Two-dimensional H₂⁺ at a bond length of 2: a short moment bootstrap, with its complete proof

An electron moves in the xz plane around two fixed nuclei on the z axis: A, of charge 1, at z = −1, and B, of charge 1, at z = 1. Its distances are a from A and b from B. E is the ground-state energy. In atomic units, without the constant Coulomb energy between A and B,
  H = −∇²/2 + V, with V = −1/a − 1/b.
A large variational calculation gives E ≈ −2.63525 (computed), and the continuum starts at 0. The task is to bound E from below without a basis set, by a proof that can be checked by hand.

Use the elliptic coordinates λ = (a + b)/2 and μ = (a − b)/2, and let p = λ² − μ², so that λ ≥ 1, −1 ≤ μ ≤ 1 and V = −2λ/p. The lowest state is unique and has no nodes, so it is a function of λ and μ that is even in μ. With Δ = ∇²,
  |∇λ|² = (λ² − 1)/p, |∇μ|² = (1 − μ²)/p, ∇λ·∇μ = 0, Δλ = λ/p, Δμ = −μ/p.

Let ψ be the lowest state, ⟨X⟩ the mean of X with weight |ψ|², and g = ∇ ln ψ. For any function f, ⟨f(H − E)⟩ = 0, which after integrating by parts reads
  ⟨f|g|²/2 + f(V − E) − Δf/4⟩ = 0.
For any vector field Y, integrating by parts gives
  ⟨Y·g + div Y/2⟩ = 0,
where div(h∇v) = ∇h·∇v + hΔv. Here Y and ∇f must stay bounded near the charges, have no jumps, and grow at most like a power, so that no boundary term is left. The bootstrap keeps a few of these identities, forgets that they come from a wave function, and allows any probability distribution of the configuration and of g that satisfies them. The bound is the lowest energy of any allowed distribution. An identity that this distribution already satisfies can't improve it alone. One that it violates may not either, if other distributions tie with it. To prove a bound, add the identities with multipliers, so that f and Y become sums. Completing the square in g gives
  ⟨f(V − E) − Δf/4 + div Y/2 − |Y|²/(2f)⟩ ≤ 0, provided that f ≥ 0.
So if the function in these brackets is nowhere negative with E₀ in place of E, then (E − E₀)⟨f⟩ ≥ 0, and E ≥ E₀. “Proved” means that this was verified rigorously for all configurations by Bernstein subdivision. Proved bounds are rounded outwards. Limits are for ε → 0⁺, and a vanishing probability can still add to a mean that is large there. The distributions are rounded, so they meet even the kept identities only to within about 3% of their terms.

Each round scans a list of 15 simple identities for single additions, taking each f with its matching Y. It also looks for groups, by adding all the identities up to some degree and, if they gain, dropping the least useful in turn. It sets aside additions that gain too little, are numerically doubtful, or would make more than 6 identities in all. Of the rest it keeps the one with the largest estimate of ln(old gap/new gap)/(n + 1), even if another has a better bound. Here n is the number of identities added, and the gap is to the computed E. Any other additions shown are picked afterwards, and only if their bounds are worse and don't nearly tie. The tests on the distributions also come afterwards, and play no part in the choice.

Start with (1) and (2):
  (1) f = 1: ⟨|g|²⟩/2 − 2⟨λ/p⟩ − E = 0.
  (2) Y = ∇λ: ⟨∇λ·g⟩ + ⟨λ/p⟩/2 = 0.
With f = 1 and Y = 4∇λ, E ≥ −8 is proved.
The allowed distribution with the lowest energy is about this one (computed), which no wave function has:
  probability 1 at λ = 1.5, μ = 1 (on the axis, 0.50 from B), with g = −4∇λ
  probability 14ε at λ = 1 + ε, μ = 1 (at B), with g = −4∇λ

Round 1. Some of the candidate identities, tested on this distribution with E = −8:
  (3) Y = λμ∇μ: ⟨λμ∇μ·g⟩ + ⟨λ/p⟩/2 − ⟨λμ²/p⟩ = 0.
    Here the left side is 0 + 4.10 − 8.20 ≈ −4.10.
  (4) Y = μ∇μ: ⟨μ∇μ·g⟩ + ⟨1/p⟩/2 − ⟨μ²/p⟩ = 0.
    Here the left side is 0 + 3.90 − 7.80 ≈ −3.90.
  (5) Y = μ²∇λ: ⟨μ²∇λ·g⟩ + ⟨λμ²/p⟩/2 = 0.
    Here the left side is −4.00 + 4.10 ≈ 0.10.
  (6) f = λ: ⟨λ|g|²⟩/2 − ⟨λ/p⟩/4 − 2⟨λ²/p⟩ − E⟨λ⟩ = 0.
    Here the left side is 12.0 − 2.1 − 17.6 + 12.0 ≈ 4.3.
  (7) Y = λ∇λ: ⟨λ∇λ·g⟩ + ⟨λ²/p⟩ − ⟨1/p⟩/2 = 0.
    Here the left side is −6.00 + 8.80 − 3.90 ≈ −1.10.
Adding identities to those kept so far would give (computed):
  (3): E ≥ −3.1
  (4): E ≥ −3.0
  (5): no gain (meaning under about 1% of what is left to gain)
  (6) and (7): no gain
Keep (4). With f = 1 and Y = 2.26∇λ − 1.9μ∇μ, E ≥ −2.96 is proved.
The allowed distribution with the lowest energy is about this one (computed), which no wave function has:
  probability 1 at λ = 1.12, μ = 0.9 (0.22 from B), with g = −2.26∇λ + 1.71∇μ

Round 2. Some of the candidate identities, tested on this distribution with E = −2.96:
  (8) Y = μ³∇μ: ⟨μ³∇μ·g⟩ + 3⟨μ²/p⟩/2 − 2⟨μ⁴/p⟩ = 0.
    Here the left side is 0.53 + 2.73 − 2.95 ≈ 0.31.
  (9) f = λ²: ⟨λ²|g|²⟩/2 + ⟨1/p⟩/2 − ⟨λ²/p⟩ − 2⟨λ³/p⟩ − E⟨λ²⟩ = 0.
    Here the left side is 2.62 + 1.13 − 2.82 − 6.32 + 3.71 ≈ −1.68.
  (10) Y = λ²∇λ: ⟨λ²∇λ·g⟩ + 3⟨λ³/p⟩/2 − ⟨λ/p⟩ = 0.
    Here the left side is −1.62 + 4.74 − 2.52 ≈ 0.60.
  (6) as above.
    Here the left side is 2.34 − 0.63 − 5.65 + 3.32 ≈ −0.62.
  (7) as above.
    Here the left side is −1.45 + 2.82 − 1.13 ≈ 0.24.
Adding identities to those kept so far would give (computed):
  (8): E ≥ −2.73
  (9) and (10): no gain
  (6) and (7): E ≥ −2.95
Keep (8). The optimum is near f = 1 and Y = 2.15∇λ + (0.778μ³ − 2.64μ)∇μ.
The search goes on, and adds identities in one more round. A short proof is then sought for each round in turn, from the last back, and this is the latest round that gives one. The best bound proved along the way, by Bernstein subdivision, is E ≥ −2.709, with f = 1 + 0.344λμ² and Y = (2.228 + 0.8λμ²)∇λ + (0.3μ³ − 2.496μ)∇μ.

For a short proof, settle for E₀ = −2.74. Try larger and larger scales for the multipliers, rounding them to whole numbers one at a time and optimizing the rest again. The shortest proof found has f = 50 and Y = 108∇λ + (39μ³ − 132μ)∇μ. Then
  Δf = 0
  div Y = −3(44 − 36λ − 127μ² + 52μ⁴)/p
  |Y|² = 11664(λ² − 1)/p + (1 − μ²)(39μ³ − 132μ)²/p
  U = f(V − E₀) − Δf/4 + div Y/2 = −0.5(132 + 92λ − 274p − 381μ² + 156μ⁴)/p
No term of f is negative, so it remains to show that 2fU ≥ |Y|². Multiply by D = λ² − μ², which is positive:
  2DU = −132 − 92λ + 274λ² + 107μ² − 156μ⁴
  D|Y|² = −11664 + 11664λ² + 17424μ² − 27720μ⁴ + 11817μ⁶ − 1521μ⁸
  N = D(2fU − |Y|²) = 5064 − 4600λ + 2036λ² − 12074μ² + 19920μ⁴ − 11817μ⁶ + 1521μ⁸
N/(Df²) is lowest near λ = 1.2, μ = 0.73, so try simple squares, including some that are small there, along with factors that can't be negative in any configuration, and choose among them by linear programming:
  N = 42(1 − μ²)(7 − 13μ²)² + 44(7 − 6λ)² + 396(1 − 2μ²)²(1 − μ²)² + 3μ⁴(1 − μ²)(10 + 21μ²) + 452(λ − 1)² + 2 + 4μ²
In the final forms, every term is a product of squares and of factors that are nonnegative in the allowed ranges, so N ≥ 0 everywhere, and E ≥ −2.74.